A sum of squares for eight Majorana fermions with eight couplings

The γᵢ are Hermitian, with γᵢγⱼ + γⱼγᵢ = 2δᵢⱼ, and act on 16 states, of both fermion parities. A string is a Hermitian product such as iγ₁γ₂, and squares to 1. Enclose the lowest eigenvalue E₀ of
  (a) H = iγ₁γ₂ + iγ₁γ₇ + γ₁γ₂γ₃γ₄ − γ₁γ₂γ₄γ₆ − γ₁γ₂γ₅γ₆ − γ₂γ₃γ₆γ₈ − γ₂γ₄γ₇γ₈ − γ₄γ₅γ₆γ₈
  (b) H = −2iγ₁γ₂ − iγ₁γ₇ + 3γ₁γ₂γ₃γ₄ − 2γ₁γ₂γ₄γ₆ − 2γ₁γ₂γ₅γ₆ − 2γ₂γ₃γ₆γ₈ + 2γ₂γ₄γ₇γ₈ − γ₄γ₅γ₆γ₈

Bounds are rounded outwards (lower ones down, upper ones up). Unless stated otherwise, percentages come from the rounded numbers as printed.

(a) Giving each term its own lowest eigenvalue, E₀ ≥ −8. The aim is to write the energy as a constant plus squares A†A, whose means cannot be negative. Take
  A₁ = 5γ₂γ₄γ₇γ₈ − 4γ₁γ₃γ₄γ₈ + 2γ₁γ₃γ₇γ₈
    A₁² = 45 + 40γ₁γ₂γ₃γ₇ + 20γ₁γ₂γ₃γ₄
  A₂ = 5 + 3iγ₁γ₂ − 3γ₂γ₃γ₆γ₈ + γ₁γ₆γ₇γ₈
    A₂² = 44 + 30iγ₁γ₂ − 30γ₂γ₃γ₆γ₈ + 10γ₁γ₆γ₇γ₈ − 6γ₁γ₂γ₃γ₇
  A₃ = 1 + 5γ₁γ₂γ₃γ₄ + γ₁γ₂γ₅γ₆ + γ₂γ₄γ₇γ₈ − 4γ₁γ₂γ₃γ₅γ₆γ₈
    A₃†A₃ = 44 + 10γ₁γ₂γ₃γ₄ + 2γ₁γ₂γ₅γ₆ + 2γ₂γ₄γ₇γ₈ − 10γ₃γ₄γ₅γ₆ + 10γ₁γ₃γ₇γ₈ − 40γ₄γ₅γ₆γ₈
  A₄ = 3 − 8γ₂γ₄γ₇γ₈ + 3iγ₁γ₂γ₄γ₈ − 2γ₁γ₃γ₇γ₈ − 3γ₁γ₆γ₇γ₈ − 3γ₁γ₄γ₅γ₆γ₇γ₈
    A₄†A₄ = 104 − 48γ₂γ₄γ₇γ₈ − 12γ₁γ₃γ₇γ₈ − 18γ₁γ₆γ₇γ₈ + 48iγ₁γ₇ + 32γ₁γ₂γ₃γ₄ − 48γ₁γ₂γ₄γ₆ − 48γ₁γ₂γ₅γ₆ + 12γ₃γ₄γ₅γ₆
Let W = A₁² + 8A₂² + 6A₃†A₃ + 5A₄†A₄, and compare it with the energy term by term:
operator | coefficient in W | in 240H
iγ₁γ₂ | 8·30 = 240 | 240
iγ₁γ₇ | 5·48 = 240 | 240
γ₁γ₂γ₃γ₄ | 20 + 6·10 + 5·32 = 240 | 240
γ₁γ₂γ₄γ₆ | 5·(−48) = −240 | −240
γ₁γ₂γ₅γ₆ | 6·2 + 5·(−48) = −228 | −240
γ₂γ₃γ₆γ₈ | 8·(−30) = −240 | −240
γ₂γ₄γ₇γ₈ | 6·2 + 5·(−48) = −228 | −240
γ₄γ₅γ₆γ₈ | 6·(−40) = −240 | −240
γ₁γ₂γ₃γ₇ | 40 + 8·(−6) = −8 | 0
γ₁γ₆γ₇γ₈ | 8·10 + 5·(−18) = −10 | 0
γ₃γ₄γ₅γ₆ | 6·(−10) + 5·12 = 0 | 0
γ₁γ₃γ₇γ₈ | 6·10 + 5·(−12) = 0 | 0
1 | 45 + 8·44 + 6·44 + 5·104 = 1181 | 0
So 240H = W − 1181 − 12γ₁γ₂γ₅γ₆ − 12γ₂γ₄γ₇γ₈ + 8γ₁γ₂γ₃γ₇ + 10γ₁γ₆γ₇γ₈. As ⟨W⟩ ≥ 0 and no string's mean exceeds 1 in size, E₀ ≥ (−1181 − 12 − 12 − 8 − 10)/240 = −1223/240 ≥ −5.0959.

For an upper bound, start from the uniform mixture with γ₁γ₂γ₃γ₄ = −1, γ₁γ₂γ₅γ₆ = γ₂γ₃γ₆γ₈ = 1. With c = cos θ and s = sin θ, U = exp(iθG/2) has U†PU = cP + i·sPG if P anticommutes with G. Apply U in turn for
  G = γ₁γ₃γ₆γ₈, c₁ = 21/29, s₁ = −20/29
  G = iγ₁γ₂γ₃γ₅γ₆γ₈, c₂ = 21/29, s₂ = −20/29
  G = iγ₁γ₄γ₅γ₆γ₇γ₈, c₃ = 15/17, s₃ = 8/17
  G = iγ₄γ₅, c₄ = 12/13, s₄ = −5/13
Only products of the fixed strings have nonzero means in the starting state, so ⟨iγ₁γ₂⟩ = s₁c₃ = −300/493, ⟨iγ₁γ₇⟩ = 0, ⟨γ₁γ₂γ₃γ₄⟩ = −c₂c₄ = −252/377, ⟨γ₁γ₂γ₄γ₆⟩ = −c₃s₄ = 75/221, ⟨γ₁γ₂γ₅γ₆⟩ = c₃c₄ = 180/221, ⟨γ₂γ₃γ₆γ₈⟩ = c₁ = 21/29, ⟨γ₂γ₄γ₇γ₈⟩ = s₃c₄ = 96/221, ⟨γ₄γ₅γ₆γ₈⟩ = −s₂ = 20/29. This gives ⟨H⟩ = −300/493 − 252/377 − 75/221 − 180/221 − 21/29 − 96/221 − 20/29 ≤ −4.2789.

Hence −5.0959 ≤ E₀ ≤ −4.2789, a gap of 19% of the trial energy's depth below the spectrum's mean (at 0). Numerically (uncertified) E₀ ≈ −4.9304, so the upper bound has 80% of the slack. Of the unrounded lower bound's slack in the ground state, in shares rounded to add up, the squares in turn hold 2%, 29%, 5%, 32%, and the leftover terms 32%.

(b) Term by term, E₀ ≥ −15. Take
  A₁ = 9 + 6γ₁γ₂γ₃γ₄ − 4γ₁γ₂γ₄γ₆ − 2γ₄γ₅γ₆γ₈ + 2γ₄γ₅ + iγ₂γ₃γ₄γ₇ − iγ₂γ₄γ₆γ₇
    A₁†A₁ = 143 + 108γ₁γ₂γ₃γ₄ − 72γ₁γ₂γ₄γ₆ − 36γ₄γ₅γ₆γ₈ + 24γ₁γ₂γ₃γ₅ − 20iγ₁γ₇ + 16γ₁γ₂γ₅γ₈ − 16γ₁γ₂γ₅γ₆ − 4iγ₂γ₃γ₅γ₆γ₇γ₈
  A₂ = 10 − 2iγ₁γ₇ − 7γ₁γ₂γ₅γ₆ + 3γ₂γ₄γ₇γ₈ + 4γ₃γ₆ + 4γ₃γ₄γ₆γ₇ − γ₁γ₂γ₅γ₈ + 2γ₁γ₂γ₃γ₅γ₆γ₈
    A₂†A₂ = 199 − 40iγ₁γ₇ − 140γ₁γ₂γ₅γ₆ + 60γ₂γ₄γ₇γ₈ + 80γ₃γ₄γ₆γ₇ − 36γ₁γ₂γ₅γ₈ + 8iγ₂γ₃γ₅γ₆γ₇γ₈ − 56γ₁γ₂γ₃γ₅ + 24γ₂γ₃γ₆γ₈ + 6γ₁γ₄γ₅γ₇ − 8γ₁γ₂γ₃γ₄γ₅γ₆γ₇γ₈
  A₃ = 5 − 4iγ₁γ₂ − 4γ₂γ₃γ₆γ₈ + γ₂γ₄γ₇γ₈ − iγ₁γ₄γ₇γ₈ − γ₃γ₄γ₆γ₇
    A₃†A₃ = 60 − 38iγ₁γ₂ − 42γ₂γ₃γ₆γ₈ + 26γ₂γ₄γ₇γ₈ − 18γ₃γ₄γ₆γ₇
Let W = 5A₁†A₁ + 2A₂†A₂ + 9A₃†A₃:
operator | in W | in 180H
iγ₁γ₂ | 9·(−38) = −342 | −360
iγ₁γ₇ | 5·(−20) + 2·(−40) = −180 | −180
γ₁γ₂γ₃γ₄ | 5·108 = 540 | 540
γ₁γ₂γ₄γ₆ | 5·(−72) = −360 | −360
γ₁γ₂γ₅γ₆ | 5·(−16) + 2·(−140) = −360 | −360
γ₂γ₃γ₆γ₈ | 2·24 + 9·(−42) = −330 | −360
γ₂γ₄γ₇γ₈ | 2·60 + 9·26 = 354 | 360
γ₄γ₅γ₆γ₈ | 5·(−36) = −180 | −180
γ₁γ₂γ₃γ₅ | 5·24 + 2·(−56) = 8 | 0
γ₁γ₂γ₅γ₈ | 5·16 + 2·(−36) = 8 | 0
iγ₂γ₃γ₅γ₆γ₇γ₈ | 5·(−4) + 2·8 = −4 | 0
γ₃γ₄γ₆γ₇ | 2·80 + 9·(−18) = −2 | 0
γ₁γ₄γ₅γ₇ | 2·6 = 12 | 0
γ₁γ₂γ₃γ₄γ₅γ₆γ₇γ₈ | 2·(−8) = −16 | 0
1 | 5·143 + 2·199 + 9·60 = 1653 | 0
So 180H = W − 1653 − 18iγ₁γ₂ − 30γ₂γ₃γ₆γ₈ + 6γ₂γ₄γ₇γ₈ − 8γ₁γ₂γ₃γ₅ − 8γ₁γ₂γ₅γ₈ + 4iγ₂γ₃γ₅γ₆γ₇γ₈ + 2γ₃γ₄γ₆γ₇ − 12γ₁γ₄γ₅γ₇ + 16γ₁γ₂γ₃γ₄γ₅γ₆γ₇γ₈. Thus E₀ ≥ (−1653 − 18 − 30 − 6 − 8 − 8 − 4 − 2 − 12 − 16)/180 = −1757/180 ≥ −9.7612.

For an upper bound, start from the uniform mixture with γ₁γ₂γ₃γ₄ = γ₂γ₄γ₇γ₈ = −1, γ₂γ₃γ₆γ₈ = 1. Apply U in turn for
  G = iγ₁γ₄γ₅γ₆γ₇γ₈, c₁ = 21/29, s₁ = 20/29
  G = γ₁γ₃γ₆γ₈, c₂ = 15/17, s₂ = 8/17
  G = iγ₃γ₆, c₃ = 12/13, s₃ = 5/13
  G = iγ₁γ₂γ₃γ₅γ₆γ₈, c₄ = 24/25, s₄ = −7/25
Then ⟨iγ₁γ₂⟩ = s₂ = 8/17, ⟨iγ₁γ₇⟩ = 0, ⟨γ₁γ₂γ₃γ₄⟩ = −c₃c₄ = −288/325, ⟨γ₁γ₂γ₄γ₆⟩ = s₃c₄ = 24/65, ⟨γ₁γ₂γ₅γ₆⟩ = s₁c₃ = 240/377, ⟨γ₂γ₃γ₆γ₈⟩ = c₂ = 15/17, ⟨γ₂γ₄γ₇γ₈⟩ = −c₁c₂ = −315/493, ⟨γ₄γ₅γ₆γ₈⟩ = −c₃s₄ = 84/325. This gives ⟨H⟩ = −2·(8/17) + 3·(−288/325) − 2·(24/65) − 2·(240/377) − 2·(15/17) + 2·(−315/493) − 84/325 ≤ −8.9123.

Hence −9.7612 ≤ E₀ ≤ −8.9123, a gap of 9.5% of the trial energy's depth below the spectrum's mean (at 0). Numerically E₀ ≈ −9.4832, so the upper bound has 67% of the slack. The squares hold 17%, 14%, 9%, and the leftover terms 60%.